Certifying the spin gap of a seven-site cluster with 12 bonds in the Hubbard model

The seven sites have one orbital each, and the 12 bonds are 1–2–3–4–5–6, 1–3, 1–4, 1–6, 2–4, 2–6, 2–7 and 3–6. The Hamiltonian is H = −t Σ hᵢⱼ + U Σ nᵢ↑nᵢ↓, where hᵢⱼ = Σσ (c†ᵢσ cⱼσ + h.c.) hops along a bond. Here t = 1 and U = 3, so energies are in units of t.

For six electrons in this finite lattice model, E(S) is the lowest energy with total spin S. Which spin lies lowest, and by how much?

Bounds are rounded outwards (lower ones down, upper ones up). Gaps and ratios come from the rounded numbers.

The one-electron levels are −3.875, −0.668, −0.229, 0, 1, 1.456 and 2.316, so six free electrons close a shell below a gap of 0.229. Site by site, the frontier orbitals are (0.36, −0.14, 0.36, −0.07, −0.59, −0.07, −0.61) at −0.229 and (0, 0, 0, 0.71, 0, −0.71, 0) at 0.

S | multiplets | free electrons | E(S) ≤ (numerical eigenvector)
0 | 490 | −9.54 | −6.5677
1 | 588 | −9.32 | −6.5506
2 | 140 | −7.65 | −5.9247
3 | 7 | −2.32 | −2.3158

The trial states suggest Δ = E(1) − E(0) ≈ 0.0171, but a positive lower bound on Δ needs a lower bound on E(1) above −6.5677. We minimize ⟨H⟩ over moments for which ⟨A†B⟩ is a positive semidefinite matrix, and verify the dual solution in interval arithmetic. The sector enters as ⟨A†Z⟩ = 0 for Z = Σnᵢ − 6 and the total Sᶻ − S and S⁺, which annihilate a multiplet's top state. Moments are averaged over the four permutations of the sites that preserve H. Rung 0 draws A and B from 1, cᵢσ, nᵢ, nᵢ↑nᵢ↓, cᵢ↑cᵢ↓ and the spins Sᵢ, and each later rung adds a family, all together with adjoints, spin-rotated images and i ↔ j.

rung | added | moments | seconds | E(0) ≥ | E(1) ≥ | Δ ≥ | Δ ≤
0 | – | 92 and 165 | 0.07 | −9.2249 | −9.2108 | −2.6431 | 2.6743
1 | nᵢ↓cᵢ↑ on the 7 sites | 126 and 233 | 0.08 | −7.4617 | −7.2121 | −0.6444 | 0.9111
2 | Sᶻᵢcⱼ↑ + S⁻ᵢcⱼ↓ on the 12 bonds | 281 and 575 | 0.3 | −6.8156 | −6.6997 | −0.1320 | 0.2650
3 | Sᶻᵢcₖ↑ + S⁻ᵢcₖ↓ on the 8 pairs i, k two bonds apart | 456 and 997 | 1.0 | −6.7109 | −6.6460 | −0.0783 | 0.1603
4 | c†ⱼ↓cᵢ↑cᵢ↓ on the 12 bonds | 707 and 1558 | 2.4 | −6.6880 | −6.6236 | −0.0559 | 0.1374
5 | c†ᵢσ cⱼσ′ and cᵢσ cⱼσ′ on the 12 bonds | 771 and 1745 | 3.3 | −6.6533 | −6.5900 | −0.0223 | 0.1027
6 | nᵢcⱼ↑ on the 12 bonds | 1071 and 2371 | 8.3 | −6.6287 | −6.5757 | −0.0080 | 0.0781

No rung proves Δ > 0: the last leaves 0.0251 between the bounds on E(1), which is 1.5 times the expected gap. Here the sectors are small enough for verified Cholesky factorizations of H − E. With the numerical eigenvectors they give −6.5678 ≤ E(0) ≤ −6.5677 and −6.5507 ≤ E(1) ≤ −6.5506, so 0.0170 ≤ Δ ≤ 0.0172. They also give E(S) ≥ −5.9248 for every remaining spin, so the ground state is a singlet. The differences of each rung's two lower bounds, 0.2496, 0.1159, 0.0649, 0.0644, 0.0633 and 0.0530 from rung 1 on, are only estimates. At rung 5, a rotation-invariant mixture with only ⟨S²⟩ ≥ 2 has 771 moments and gives E(1) ≥ −6.6617, a loss of 0.0717. Keeping Sᶻ = 1 but dropping the condition on S⁺ gives −6.5905, a loss of 0.0005.

Some uncertified moments at rung 6, beside the symmetry-averaged trial states', are:

moment | S = 0, optimum | S = 0, trial | S = 1, optimum | S = 1, trial
⟨Sᶻ₁⟩ | 0.000 | 0.000 | 0.059 | 0.052
⟨Sᶻ₂⟩ | 0.000 | 0.000 | −0.022 | −0.023
⟨Sᶻ₄⟩ | 0.000 | 0.000 | 0.266 | 0.275
⟨Sᶻ₅⟩ | 0.000 | 0.000 | 0.281 | 0.303
⟨Sᶻ₇⟩ | 0.000 | 0.000 | 0.091 | 0.065
⟨h₁₂⟩ | 0.624 | 0.599 | 0.520 | 0.486
⟨h₁₃⟩ | 1.121 | 1.112 | 1.169 | 1.200
⟨h₁₄⟩ | 0.638 | 0.676 | 0.663 | 0.681
⟨h₂₄⟩ | 0.310 | 0.280 | 0.370 | 0.362
⟨h₂₇⟩ | 1.351 | 1.415 | 1.410 | 1.458
⟨h₄₅⟩ | 0.784 | 0.755 | 0.714 | 0.693
electrons per orbital at −0.668 | 1.746 | 1.770 | 1.686 | 1.687
electrons per orbital at −0.229 | 1.028 | 1.020 | 1.068 | 1.092
electrons per orbital at 0.000 | 1.006 | 1.000 | 1.005 | 1.000
electrons per orbital at 1.000 | 0.035 | 0.016 | 0.052 | 0.033

For other values of U the first rungs give these lower bounds on Δ.

U | E(0) ≤ | E(1) ≤ | difference | rung 1 | rung 2 | rung 3 | rung 4 | rung 5 | rung 6
−8 | −27.427 | −22.171 | 5.256 | 4.411 | 4.672 | 4.823 | 4.964 | 5.065 | 5.134
−2 | −13.228 | −11.983 | 1.245 | 1.047 | 1.137 | 1.183 | 1.211 | 1.230 | 1.236
1 | −8.210 | −8.205 | 0.005 | −0.083 | −0.019 | −0.010 | −0.005 | 0.001 | 0.002
2 | −7.297 | −7.280 | 0.017 | −0.333 | −0.065 | −0.036 | −0.020 | 0.000 | 0.007
4 | −5.997 | −5.990 | 0.007 | −0.896 | −0.213 | −0.127 | −0.102 | −0.060 | −0.036
8 | −4.677 | −4.723 | −0.046 | −1.391 | −0.439 | −0.289 | −0.248 | −0.192 | −0.137
16 | −3.816 | −3.808 | 0.008 | −1.430 | −0.453 | −0.311 | −0.237 | −0.203 | −0.119